Hydrogen in a hard sphere with an electric field

In atomic units and without spin, H = ½p² − 1/r + 0.05z in the continuum ball r < 6, with ψ = 0 at its wall. Enclose E, the lowest level with L_z = 1. Levels are counted within that sector.

Bounds are rounded outwards (lower ones and floors down, upper ones up). Gaps come from the printed numbers.

Split off U = 0.05z, which is at least −0.3 in the ball. The rest separates, and local energies bound its first levels:
level | orbital | at least | with U = −0.3
1 | 2p | −0.0556 | −0.3556
2 | 3d | 0.1803 | −0.1197
3 | 4f | 0.4215 | 0.1215
4 | 3p | 0.4215 | 0.1215
5 | 5g | 0.6875 | 0.3875

Try f = r(6 − r)Y(1, 1), where Y(ℓ, m) are normalized spherical harmonics with Condon–Shortley signs.
  zY(1, 1) = r[(√5/5)Y(2, 1)], and ⟨r⟩ = 15/4.
With ⟨½p²⟩ = 7/24 and ⟨1/r⟩ = 7/24, E ≤ 7/24 − 7/24 ≤ 0.0000, and the variance is 0.05071. Temple's bound E ≥ ⟨H⟩ − variance/(ρ − ⟨H⟩) needs a floor ρ under level 2 but above ⟨H⟩, and −0.1197 is too low.

To raise it, replace U by sU − 0.3(1 − s), so that every level rises with s. A floor ρ for one level then stays valid at larger s. There, each negative root of (H − ρ)v = μ(H − ρ)²v in a basis gives a floor ρ + 1/μ for one of the levels below (Lehmann). With 105 polynomials, and each s chosen beforehand from their Ritz values:
s | floor used | new floors, from level 1 | seconds, given the matrices
0.85 | 0.3875 for level 5 | −0.1167, 0.1218, 0.3655, 0.3792 | 0.004
1 | 0.3655 for level 3 | −0.0778, 0.1620 | 0.004
With ρ = 0.1620 as the floor for level 2, the single function f gives E ≥ 0.00000 − 0.05071/0.162 ≥ −0.32. Four orthogonal functions, each normalized, do better:
function | row of H | row of H² | coefficient
r(6 − r)Y(1, 1) | 0, 0.1721, 0.0866, 0 | 0.05071, 0.17084, 0.02887, 0.03656 | 15
r(6 − r)(r − 15/4)Y(1, 1) | 0.1721, 0.5333, 0.0402, 0.0741 | 0.17084, 0.78860, 0.06708, 0.14970 | −3
r²(6 − r)Y(2, 1) | 0.0866, 0.0402, 0.2500, 0.2412 | 0.02887, 0.06708, 0.20297, 0.60621 | −5
r²(6 − r)(r − 21/5)Y(2, 1) | 0, 0.0741, 0.2412, 1.0331 | 0.03656, 0.14970, 0.60621, 2.48222 | 1
That mixture has ⟨H⟩ ≈ −18.0468/260 ≈ −0.0694, ⟨H²⟩ ≈ 2.50642/260 ≈ 0.00964 and variance 0.00482, so −0.091 ≤ E ≤ −0.069.

Lehmann's lower bound is Temple's for the best mixture. Here it and Ritz's upper bound use polynomials in r, x, y and z that vanish at the wall, and Δ ≈ 0.240 is the distance to level 2.
degree | functions | Lehmann from 0.1620 | Ritz | gap/Δ | seconds, given the matrices
2 | 1 | −0.32 | 0.01 | 1.4 | 0.002
3 | 3 | −0.097 | −0.067 | 0.13 | 0.003
4 | 6 | −0.0803 | −0.0770 | 0.014 | 0.003
5 | 10 | −0.07785 | −0.07772 | 5.4e-4 | 0.003
6 | 15 | −0.0777518 | −0.0777479 | 1.6e-5 | 0.003
8 | 28 | −0.077748494 | −0.077748472 | 9.2e-8 | 0.003
The first floor, −0.1197, is below E itself.

The best function has ⟨z⟩ ≈ −0.882 (f has 0), and its largest weights are 0.9117 on Y(1, 1), 0.0852 on Y(2, 1), 0.0030 on Y(3, 1), 5.3e-5 on Y(4, 1) and 5.4e-7 on Y(5, 1) (uncertified).

Scaling the applied field:
factor | steps in s | level 2's floor before | after | lower | upper
0.1 | 1 | 0.1503 | 0.1801 | −0.055779 | −0.055778
0.3 | 1 | 0.0903 | 0.1785 | −0.057564 | −0.057563
0.7 | 1 | −0.0297 | 0.1710 | −0.066463 | −0.066462
1 | 2 | −0.1197 | 0.1620 | −0.077749 | −0.077748
1.3 | 2 | −0.2097 | 0.1504 | −0.092893 | −0.092892